Frustrated array of π junctions on the pyrochlore lattice: moment bootstrap

On the infinite pyrochlore lattice (corner-sharing tetrahedra), each site has a phase θ and an integer charge n = −i∂/∂θ. A site has 6 neighbours. With θ_ij = θ_i − θ_j,
H = ½ Σ n_i² + (2/3) Σ_⟨ij⟩ cos θ_ij.
Bound the ground-state energy per site, e.

Bounds and proved ranges are rounded outwards (lower ends down, upper ends up). Gaps come from the rounded bounds.

A first lower bound is an uncertainty relation. Let C + iS = −(2/3) Σ_j exp i(θ − θ_j) around a site, so that C² + S² ≤ 16. For A = n − i(1/3)S, A†A ≥ 0 reads n² ≥ (1/3)C − (1/9)S². A site's energy is at least ½n² − ½C ≥ (1/18)C² − (1/3)C − 8/9, so e ≥ −25/18.

Trial states give the upper bounds −0.160 from a mean-field product with |⟨exp iθ⟩| = 0.74; −0.195 from a product of clusters of 4 sites.

The bootstrap works with the moments of a large periodic lattice's ground state, which stays a ground state when averaged over the space group, complex conjugation, the global phase and (θ, n) → (−θ, −n). Let 1 be a neighbour of site 0, with a prime for another such neighbour, and average over the choices. Products are Weyl-ordered. Then
e = ½⟨n²⟩ + 2⟨cos(θ₀ − θ₁)⟩.
Minimizing this under constraints that the ground state obeys gives a lower bound. For any operators O, the matrix ⟨O†O′⟩ is positive (positivity), and ⟨[H, O]⟩ = 0 (stationarity). As no O can lower the energy, the matrix G(O, O′) = ½⟨O†[H, O′] + O′†[H, O]⟩ is positive too (stability). For example,
⟨[H, n₀ exp i(θ₀ − θ₁)]⟩ = 1/3 + (5/3)⟨cos(θ₁ − θ₁′)⟩ − ⟨n₀n₁ cos(θ₀ − θ₁)⟩ + ⟨n₀² cos(θ₀ − θ₁)⟩ − (1/3)⟨cos(2θ₀ − 2θ₁)⟩ − (5/3)⟨cos(2θ₀ − θ₁ − θ₁′)⟩ = 0
G(n, n) = −2⟨cos(θ₀ − θ₁)⟩
G(exp(iθ), exp(iθ)) = 1/2
G(n exp(iθ), n exp(iθ)) = 1/8 + (3/2)⟨n²⟩ − 2⟨cos(θ₀ − θ₁)⟩
G(exp(iθ), n exp(iθ)) = 1/4 + ⟨n²⟩

The first rung is positivity for the operators 1, n₀, and n_j and exp ±iθ_0j for the 6 neighbours j of site 0. Later rungs add stationarity and stability, which grow with the moments in use, and these groups of operators (not counting any that the first rung has):
phases (25 operators): exp iθ within two steps
far (66 operators): n and exp iθ_ij on bonds with an end within one step
two-step (66 operators): exp iθ_ik for two-step paths ijk that contain site 0
doubles (12 operators): exp 2iθ_ij on bonds at site 0
kicks (38 operators): exp iθ_i times 1, n_i, n_j or exp iθ_ij on the same bonds
currents (24 operators): n_i exp ±iθ_ij there
Each dual certificate is checked in interval arithmetic. Its residual is controlled by a priori bounds from ⟨n²⟩ ≤ 4.0, which holds because e is at most the energy of n = 0.

Each row keeps the earlier constraints. Where there was a choice, the first column shows the gap that each candidate would leave, and the best was taken. Gaps to −0.195 are relative to the best trial state's gain over the state n = 0, which is 0.195.
gap if added | added | moments | largest matrix | e ≥ | gap | seconds (other candidates excluded)
– | first rung | 11 | 20 | −0.416 | 113% | 0.02
phases 113%, far 109%, two-step 92%, doubles 113%, kicks 75%, currents 76%, stationarity 113%, stability 113% | kicks | 33 | 38 | −0.342 | 75% | 0.03
phases 75%, far 75%, two-step 75%, doubles 75%, currents 75%, stationarity 75%, stability 75% | stationarity | 33 | 38 | −0.341 | 75% | 0.03
phases 75%, far 75%, two-step 75%, doubles 75%, currents 73%, stability 74% | currents | 44 | 44 | −0.338 | 73% | 0.06
phases 73%, far 72%, two-step 71%, doubles 71%, stability 70% | stability | 132 | 44 | −0.332 | 70% | 0.2
phases 69%, far 69%, two-step 68%, doubles 68% | doubles | 184 | 56 | −0.327 | 68% | 0.3
phases 67%, far 67%, two-step 66% | two-step | 370 | 122 | −0.323 | 66% | 1
phases 66%, far 66% | phases | 452 | 122 | −0.323 | 66% | 2
– | far | 677 | 176 | −0.323 | 66% | 3
The last rung has 68 stationarity equations. Its gap is 71% without currents, 68% without stability, 68% without doubles, 67% without stationarity and still 66% without any one of two-step, phases, kicks or far.

Some optimal moments of the first and last rungs follow. They are uncertified, and quantities at an optimum use their unrounded values. Extremizing a moment on the last rung, with the energy held below the best trial state's, proves a range for it. A dash marks a first-rung moment that isn't in e.
moment | first rung | last rung | proved range
⟨n²⟩ | 0.20 | 0.27 | 0.13 to 0.59
⟨cos(θ₀ − θ₁)⟩ | −0.26 | −0.23 | −0.25 to −0.13
⟨n₀n₁⟩ | – | −0.04 | −0.14 to 0.18
⟨cos(2θ₀ − 2θ₁)⟩ | – | 0.11 | −0.19 to 0.25
At the last optimum, G(exp(iθ), n exp(iθ))² ≤ G(exp(iθ), exp(iθ)) G(n exp(iθ), n exp(iθ)) reads 0.524² ≤ 0.500 × 0.996. In all, −0.323 ≤ e ≤ −0.195. Fitted to the last rung's moments, the operator A ≈ n₀ + 0.36i Σ_j sin θ_0j − 0.034i Σ_j sin 2θ_0j has ⟨A†A⟩ = 0.0015 before rounding, against 0.27 for its first term alone, so its square is a nearly tight constraint.

With kicks, stationarity, currents, stability and doubles added, at other Josephson couplings:
factor | e ≥ | trial state's e | ⟨n²⟩
1/4 | −0.036 | −0.015 | 0.03 to 0.14
1/2 | −0.117 | −0.048 | 0.06 to 0.35
2 | −0.82 | −0.63 | 0.26 to 0.81
4 | −1.91 | −1.63 | 0.50 to 1.11